A Delsarte–Yudin test of an eigenspace embedding of the affine polar graph VO⁺(6, 2) with all antipodes as a ground state of 1/r⁶ on S²⁷

N = 128 classical particles lie on the unit sphere in ℝ²⁸, and r is the chord between two. The energy E sums 1/r⁶ over all 8128 pairs, and E₀ is its minimum. The candidate is the vertices of the affine polar graph VO⁺(6, 2), which is distance-regular with intersection array {35, 16; 1, 20}, projected on the eigenspace −5 of its adjacency matrix and normalized, together with their negatives.

Bounds are rounded outwards (lower ones down, upper ones up). Unlike other decimals, differences from a bound (also as percentages) use its printed value.

A vertex has 35, 28 others at graph distances 1, 2. The eigenvalue equation for the inner products t_i at distance i reads 35t₁ = −5, 1 + 18t₁ + 16t₂ = −5t₁, so they are −1/7, 1/7. Their squares sum to 16/7 over all vertices, which confirms the dimension 64/(16/7) = 28. The negatives repeat each count with the opposite sign.

With t = x·y = 1 − r²/2, a pair has f(t) = 1/(2 − 2t)³. The zonal polynomials of S²⁷ are P₁ = t, P₂ = (28t² − 1)/27, P₃ = (10t³ − t)/9, P₄ = (320t⁴ − 60t² + 1)/261, … Decimals are calculated from unrounded values, and then rounded.
t | partners n | f | P₂ | P₃ | P₄
−1 | 1 | 1/64 | 1 | −1 | 1
−1/7 | 63 | 343/4096 | −1/63 | 13/1029 | −73/208887
1/7 | 63 | 343/1728 | −1/63 | −13/1029 | −73/208887
So E/N = ½ Σ n f = 218683/24576. The candidate's structure factors S_k = 1 + Σ n P_k are S₁ = 0, S₂ = 0, S₃ = 0, S₄ = 19456/9947, so it's a 3-design. Any configuration's S_k are sums of squares, and for h = Σ c_k P_k,
2E/N = 128c₀ − h(1) + Σ n (f − h) + Σ_(k≥1) c_k S_k.
A bound needs h ≤ f and c₁, c₂, … ≥ 0.

Interpolating f at its own −1, −1/7, −1/7, 1/7, 1/7 gives Newton coefficients 1/64, 651/8192, 10731/65536, 0.41356, 0.83076, and h = 0.15594 + 0.51013 P₁ + 0.91893 P₂ + 1.2267 P₃ + 0.67759 P₄. It proves E₀/N ≥ 8.235, and misses the candidate by (c₄S₄)/2 ≈ 0.663.

In an ideal 3-design, the 127 partners would have Σt = −1, Σt² = 25/7, Σt³ = −1. Gauss quadrature puts them at the roots of 77t² + 21t − 2, that is at −0.3475, 0.0748, with weights 24.85, 102.15. Let h touch f nearby. The divided differences of f at −1/3, −1/3, 1/10, 1/10 are
order 0: 27/512, 27/512, 125/729, 125/729
order 1: 243/2048, 17045/62208, 1250/2187
order 2: 29735/82944, 64075/93312
order 3: 94225/124416
Newton's products expand as
t + 1/3 = 1/3 + P₁
(t + 1/3)² = 37/252 + (2/3) P₁ + (27/28) P₂
(t + 1/3)²(t − 1/10) = 23/2520 + (13/90) P₁ + (153/280) P₂ + (9/10) P₃
So h = 0.15183 + 0.46704 P₁ + (146995/193536) P₂ + (18845/27648) P₃. The slack f − h = (25/124416)(t + 1/3)²(t − 1/10)²(5809 − 9146t + 3769t²)/(1 − t)³ is nonnegative on [−1, 1). Hence E₀/N ≥ (128c₀ − h(1))/2 ≈ (128 × 0.15183 − 192223/93312)/2, and
8.687 ≤ E₀/N ≤ 8.899.

These bounds differ by 0.212, which is 16% of the 1.36 saved over random positions. Of the slack, 60.0% comes from t = −1, 30.9% from t = −1/7 and 9.1% from t = 1/7. The candidate is not a ground state: numerical descent reaches a verified E/N ≤ 8.766, which is below the candidate's E/N by 0.132, or 62% of the gap. So 8.687 ≤ E₀/N ≤ 8.766.

Lower degrees give 7.7 (degree 1, contacts at −0.008) and 8.23 (degree 2, contacts at −1, 0.02).